Second-order bounds on the electron repulsion of P₂⁺

P₂⁺ has a bond of 1.98 Å along z. Ĥ is the Coulomb Hamiltonian of 9 electrons (20 more are frozen) in 8 orbitals: 4σg² 4σu² 5σg² 2πu³ of Hartree–Fock (ROHF) in cc-pVTZ, and the 3 virtual combinations closest to the STO-3G space. Its rounded integrals define a finite-basis problem, not the continuum one. Energies are in Eh, with totals counted from E(ROHF) = −681.148 Eh. The spin-averaged Fock levels are 4σg −1.158, 4σu −0.878, 5σg −0.667, 2πu −0.625/−0.482, 2πg −0.165/−0.146 and 5σu 0.136. Percentages are uncertified weights of vectors in excitations i → a of the ROHF determinant (only the largest are listed).

ψ is the lowest of 294 ²B₃u states (in D₂h), and A is the electron repulsion, Σ1/r_ij over pairs of the 9 active electrons (in Eh). Operators are projected on these states. Enclose ⟨A⟩ in ψ with a width quadratic in the error of the trial states φ: configuration interaction truncated by excitation rank. A sharp floor under the second level may be used. Bounds are rounded outwards. Widths are taken from the printed bounds; other table entries, intermediate steps and diagnostics use unrounded values.

As exceptions, shares of the width and ratios quoted in the text come from the printed numbers. The bound s on the sine of φ's angle to ψ is rounded up.

On the ²B₃u states, verified factorizations give A₋ = 10.92 ≤ A ≤ A₊ = 14.17. The second ²B₃u level (85% 2πu² → 2πg²), rounded down, is β = 0.288. A verified Cholesky factorization of Ĥ − β plus a rank-one term proves that only ψ lies below it (this step needs the whole matrix, and is not timed below). Let E and a be the means in φ, r = (Ĥ − E)φ, σ = ‖r‖ and f = (A − a)φ. By Temple and Eckart, the sine of φ's angle to ψ is at most s = σ/√(σ² + (β − E)²).

For x ⊥ φ, subtracting [Ĥ, |x⟩⟨φ| − |φ⟩⟨x|] from A leaves ⟨A⟩ unchanged since ψ is an eigenstate (the hypervirial theorem). In φ, the mean becomes a′ = a − 2⟨r, x⟩ and the spread ρ = ‖f − Kx‖, where K is Ĥ − E projected off φ. Splitting ψ along and across φ then puts ⟨A⟩ between a′ ∓ 2sρ + s²(A∓ − a′ ∓ 2σ‖x‖), and solving Kx ≈ f removes the term linear in s.

CISDTQ has E = −0.0804 and σ = 0.01628, so s = 0.01628/√(0.01628² + 0.3684²) ≈ 0.0442. It has a = 11.68052, ‖f‖ = 0.3703 and ⟨r, f⟩ = 0.000286. On f, K has mean 0.86656 and root mean square 0.91142, so the best multiple is x = (0.86656/0.91142²) f = 1.04 f, with ρ = 0.3703×√(1 − (0.86656/0.91142)²) ≈ 0.115. With x minimizing ρ among m vectors f, Kf, …:
m | ms | ρ | ‖x‖ | a′ | 2sρ | lower | upper
0 | – | 0.370 | 0 | 11.68052 | 0.0327 | 11.646 | 11.719
1 | 0.6 | 0.115 | 0.386 | 11.67992 | 0.0101 | 11.668 | 11.695
2 | 2 | 0.0409 | 0.456 | 11.68018 | 0.00361 | 11.675 | 11.689
4 | 3 | 0.00775 | 0.473 | 11.68017 | 0.000684 | 11.6779 | 11.6858
8 | 5 | 0.000812 | 0.475 | 11.68017 | 7.17×10⁻⁵ | 11.6785 | 11.6852
16 | 7 | 2.16×10⁻⁶ | 0.475 | 11.68017 | 1.91×10⁻⁷ | 11.6786 | 11.6851

At m = 8 the bounds are 11.68017 − 7.17×10⁻⁵ − 0.00195×(0.760 + 0.015) and 11.68017 + 7.17×10⁻⁵ + 0.00195×(2.490 + 0.015). The two terms in ρ are then 2.1% of the width, against 90% at m = 0. The last x is 82% 4σu → 5σu and 4.9% 4σg 2πu → 2πg 5σu, and its largest contributions to a′ − a are −0.00011 (4σu 5σg 2πu³ → 2πg³ 5σu²), −4.4×10⁻⁵ (4σg 4σu 5σg 2πu² → 2πg⁴ 5σu) and −4.2×10⁻⁵ (4σg 4σu 5σg² 2πu → 2πg³ 5σu²).

Diagonalization gives 11.68021, from which these errors are counted. Each row uses the first m within 15% of its best width, and the last column divides its width by 0.104, the distance from ROHF's 11.784 to the uncertified true 11.680 (A₋ or A₊ marks a bound no better than that):
φ | dimension | σ | s | error of a | of the last a′ | width at m = 0 | m used | lower | upper | relative width
ROHF | 1 | 0.291 | 0.711 | 0.10 | −0.056 | 2.8 | 2 | A₋ | 13.2 | 22
CIS | 3 | 0.291 | 0.710 | 0.10 | −0.056 | 2.8 | 2 | A₋ | 13.2 | 22
CISD | 41 | 0.0977 | 0.260 | 0.010 | −0.0025 | 0.62 | 4 | 11.61 | 11.86 | 2.4
CISDT | 119 | 0.0825 | 0.221 | 0.0077 | −0.0017 | 0.50 | 4 | 11.63 | 11.81 | 1.7
CISDTQ | 232 | 0.0163 | 0.0442 | 0.00031 | −4.7×10⁻⁵ | 0.073 | 8 | 11.6785 | 11.6852 | 0.064
CISDTQ5 | 284 | 0.00548 | 0.0149 | 3.3×10⁻⁵ | −4.4×10⁻⁶ | 0.023 | 8 | 11.68001 | 11.68079 | 0.0075

From CIS to CISDTQ5, s falls 48-fold, the plain width 120-fold and the corrected one 2900-fold. The ROHF value, 11.784228, is first excluded by CISDTQ, and CISDTQ5 proves that correlation in this space lowers ⟨A⟩ by 0.10343 to 0.10422 Eh.

Changing P–P from 1.98 Å, with new orbitals, CISDTQ5 gives:
P–P | ROHF | range | s | m | ρ | a′ | lower | upper
1.70 Å | 12.51 | [11.47, 14.89] | 0.0085 | 8 | 0.00056 | 12.42629 | 12.42620 | 12.42648
2.30 Å | 11.09 | [10.42, 13.53] | 0.036 | 8 | 0.00064 | 10.9727 | 10.9719 | 10.9760
2.70 Å | 10.41 | [9.9, 13.08] | 0.086 | 8 | 0.0034 | 10.279 | 10.275 | 10.301
3.20 Å | 9.78 | [9.33, 12.7] | 0.18 | 8 | 0.0078 | 9.64 | 9.62 | 9.74

So ⟨A⟩ falls at each step from 1.70 Å to 3.20 Å.